Two equal rooms joined by two doors

The hard box 0 < x < 26, 0 < y < 11 has a thin hard wall at x = 13, open for 1 < y < 2 and 5 < y < 8. Bound the lowest levels of the continuum −∇².

Bounds, including those on the lowest level's shift, are rounded outwards (lower ones down, upper ones up). Gaps and the shift come from the printed numbers.

Without the wall, the first levels are 797π²/81796 = 0.09617 and 290π²/20449 = 0.139967005. With the doors shut, the first is 290π²/20449 = 0.139967005. At energy E, the mode sin qy with q = mπ/11 has κ = √(q² − E), and with unit value at the wall and zero at both ends, its slope drops there by D = 2κ coth 13κ.

Weinstein's method lowers the levels by relaxing ψ = 0 on the wall to the single condition ∫gψ dy = 0. Take g = 2 on (0.75, 1), 2 on (2, 2.25), 3 on (2.25, 4.75), 12 on (4.75, 5), 11 on (8, 8.25) and 2 on (8.25, 11), so that G = ∫g sin qy dy = [2 cos(3q/4) − 2 cos(q) + 2 cos(2q) + cos(9q/4) + 9 cos(19q/4) − 12 cos(5q) + 11 cos(8q) − 9 cos(33q/4) − 2 cos(11q)]/q. At E = 0.133:

m | κ | D | G | G²/D ≤
1 | 0.2267885i | −2.3167 | 13.6000 | −79.83
2 | 0.43962 | 0.8793 | 1.770 | 3.57
3 | 0.7753 | 1.551 | 4.830 | 15.05
4 | 1.0826 | 2.165 | −8.2526 | 31.46
5 | 1.3806 | 2.761 | −1.398 | 0.71
6 | 1.6743 | 3.349 | 3.540 | 3.75
7 | 1.9657 | 3.931 | −0.811 | 0.17
8 | 2.2555 | 4.511 | −3.001 | 2.00
9 | 2.5444 | 5.089 | 2.493 | 1.23
10 | 2.8326 | 5.665 | 0.308 | 0.02

The later terms add at most 17.68, for a total of at most −4.19. A negative total means that the constraint removes the one level below E, so λ₁ ≥ 0.133. From above, let ψ solve −∇²ψ = Eψ in each room. Across the doors it is piecewise linear, with 0 at the ends and 1 at 1.5, 5 at 5.5, 6 at 6.5 and 4 at 7.5. Its transform is F = [−2 sin(q) + 4 sin(3q/2) − 2 sin(2q) − 10 sin(5q) + 9 sin(11q/2) + 3 sin(13q/2) + 6 sin(15q/2) − 8 sin(8q)]/q². At E = 0.135:

m | κ | D | F | F²D ≤
1 | 0.231156i | −3.364 | 12.244 | −504.3
2 | 0.43734 | 0.8747 | −5.689 | 28.4
3 | 0.7740 | 1.548 | −6.801 | 71.7
4 | 1.0817 | 2.163 | 8.463 | 155.0
5 | 1.380 | 2.760 | 2.065 | 11.8
6 | 1.6737 | 3.347 | −5.233 | 91.7
7 | 1.965 | 3.930 | 1.025 | 4.2
8 | 2.255 | 4.510 | 1.741 | 13.7
9 | 2.544 | 5.088 | −0.552 | 1.6
10 | 2.8323 | 5.665 | −0.561 | 1.8

The later terms add at most 82.6, for a total of at most −41.8. This has the sign of ∫|∇ψ|² − Eψ², so λ₁ ≤ 0.135. With several functions of each kind the sums become matrices, whose negative eigenvalues count the levels. The first row below starts afresh, with a constant g on each piece of wall and a single hat function in each door, and later rows subdivide these, most finely near the wall's tips. Levels that the first row already fixes to within 0.05% are left out.

functions g, ψ | λ₁ | λ₃ | λ₅ | λ₁'s gap/shift | time
3, 2 | 0.1306 to 0.1358 | 0.274 to 0.298 | 0.3798 to 0.3832 | 88% | 0.1 s
13, 8 | 0.13374 to 0.13432 | 0.2888 to 0.2912 | 0.3821 to 0.3825 | 9.8% | 0.1 s
26, 18 | 0.13395 to 0.13410 | 0.2896 to 0.2903 | 0.3822 to 0.3824 | 2.5% | 0.2 s
53, 40 | 0.134015 to 0.134028 | 0.2898 to 0.2900 | 0.3823 to 0.3824 | 0.22% | 0.6 s

The shift of λ₁ from the shut room is 0.005939 to 0.005953, and the table divides by the first. This shift is also the splitting from the lowest odd state, since that ignores the doors.